Positive kernels for the spin-½ chain with Ising couplings (2/3)^(r − 1) and a transverse field

Each site n ∈ ℤ has a spin Sₙ of length ½ (ħ = 1), and

H = Σₙ Σᵣ J(r) SˣₙSˣₙ₊ᵣ + Σₙ [−0.75 Sᶻₙ],

with J(r) = (2/3)^(r − 1) for every r ≥ 1. Bound the ground-state energy per site, e, with no cut-off on the range.

Bounds are rounded outwards (lower ones down, upper ones up), and each term of a lower bound, such as the self-energy, is rounded down. Gaps and percentages come from the printed numbers.

For a block of ℓ adjacent spins with total spin T, let Q(ℓ) = (Tˣ)² ≥ 0. Summed over positions, it holds each pair at distance r < ℓ with weight 2(ℓ − r), and each (Sˣₙ)² with weight ℓ. Since J = 1, 2/3, 4/9, 8/27, 16/81, 32/243, … is convex, the numbers a(ℓ) = [J(ℓ − 1) − 2J(ℓ) + J(ℓ + 1)]/2 are positive: a(4) = 2/81, a(5) = 4/243, a(6) = 8/729, a(7) = 16/2187, …. Per site, the sum of a(ℓ)Q(ℓ) over ℓ ≥ 4 is ½G(0) (Sˣₙ)² + Σᵣ G(r) SˣₙSˣₙ₊ᵣ, where G equals J for r ≥ 3 and continues inwards along a straight line, G(2) = 16/27, G(1) = 20/27 and G(0) = 8/9. G is called a positive kernel because this operator is nonnegative. Odd blocks have half-integer spin and Q ≥ 1/4, so it is even at least (1/4)[a(5) + a(7) + …] ≥ 0.0074.

Taking that operator out of H leaves J − G = 7/27 at r = 1 and 2/27 at r = 2, the short-range terms, and the self-energy −(4/9) (Sˣₙ)² = −1/9. Apart from that constant, this is the sum of the translates of

K = (7/54) (Sˣ₁Sˣ₂ + Sˣ₂Sˣ₃) + (2/27) Sˣ₁Sˣ₃ − (1/4) (Sᶻ₁ + Sᶻ₂ + Sᶻ₃),

and so at least K's lowest level per site. The sectors of K begin at −0.37944 for even parity of the number of steps down from all spins up and −0.163 for odd. So e ≥ −0.3795 − 0.1112 + 0.0074 = −0.4833.

A matrix-product state of bond dimension 24, with blocks of over 49 spins bounded piecewise by Cauchy–Schwarz, gives e ≤ −0.413. It has ⟨Q(4)⟩ = 0.65, ⟨Q(5)⟩ = 0.76, ⟨Q(6)⟩ = 0.86, ⟨Q(7)⟩ = 0.97 and ⟨Q(12)⟩ = 1.50. Its Σ a(ℓ)[⟨Q(ℓ)⟩ − min Q(ℓ)] over 4 ≤ ℓ ≤ 49 is 0.056, which is 80% of the gap from −0.413 down to −0.4833.

Using only blocks with ℓ ≥ 6 gives G(0), …, G(4) ≈ 0.5267, 0.4609, 0.3951, 0.3292, 0.2634, so J − G ≈ 0.5391, 0.2716, 0.1152, 0.0329. Sharing each remaining term unevenly among its copies on five spins gives

K = 0.08 Sˣ₁Sˣ₂ + 0.18955 Sˣ₂Sˣ₃ + 0.18955 Sˣ₃Sˣ₄ + 0.08 Sˣ₄Sˣ₅ + 0.1 Sˣ₁Sˣ₃ + 0.0716 Sˣ₂Sˣ₄ + 0.1 Sˣ₃Sˣ₅ + 0.0576 Sˣ₁Sˣ₄ + 0.0576 Sˣ₂Sˣ₅ + 0.0329 Sˣ₁Sˣ₅ − 0.02 Sᶻ₁ − 0.18 Sᶻ₂ − 0.35 Sᶻ₃ − 0.18 Sᶻ₄ − 0.02 Sᶻ₅.

The sectors of K begin at −0.3891 for even parity and −0.372 for odd. So e ≥ −0.3891 − 0.0659 (self-energy) + 0.0032 (odd blocks) − 0.0001 (rounding of the couplings) = −0.4519.

Below, couplings that fit in a cluster are bounded by minimizing over density matrices with equal left and right marginals. The longer ones are each set to their least value, −0.25 J(r), or absorbed in a kernel that equals J at those distances. It is the straight line, or an optimized one that may hold any squares of weighted sums of 25 adjacent spins and reweight the odd blocks. A gap is the distance to −0.413 as a fraction of |e| ≈ 0.413.

spins | ΣJ beyond the cluster | bond by bond | gap | straight line | gap | optimized | gap | its time
3 | 1.3 | −0.777 | 88% | −0.483 | 17% | −0.470 | 14% | 0.1 s
4 | 0.89 | −0.661 | 60% | −0.463 | 12% | −0.455 | 10% | 0.1 s
5 | 0.59 | −0.581 | 41% | −0.4516 | 9.3% | −0.444 | 7.5% | 0.09 s
6 | 0.40 | −0.527 | 28% | −0.441 | 6.8% | −0.436 | 5.6% | 0.2 s
7 | 0.26 | −0.490 | 19% | −0.434 | 5.1% | −0.430 | 4.1% | 1 s

Altogether −0.430 ≤ e ≤ −0.413. The lower bound comes from the table's optimized entry for seven spins, by a separate certificate that is not printed. On seven spins the optimized kernel leaves a gap of 0.017, 4.5 times smaller than the 0.077 from bounding far bonds one by one. The kernels there, and the uncertified means of SˣₙSˣₙ₊ᵣ, are:

r | J | straight-line G | optimized G | mean with the optimized G | in the trial state
0 | – | 0.293 | 0.208 | – | –
1 | 1.0 | 0.263 | 0.180 | −0.042 | −0.047
2 | 0.67 | 0.234 | 0.154 | −0.014 | −0.015
3 | 0.44 | 0.205 | 0.134 | −0.007 | −0.006
4 | 0.30 | 0.176 | 0.127 | −0.007 | −0.002
5 | 0.20 | 0.146 | 0.117 | −0.014 | −0.001
6 | 0.13 | 0.117 | 0.105 | −0.042 | −0.0004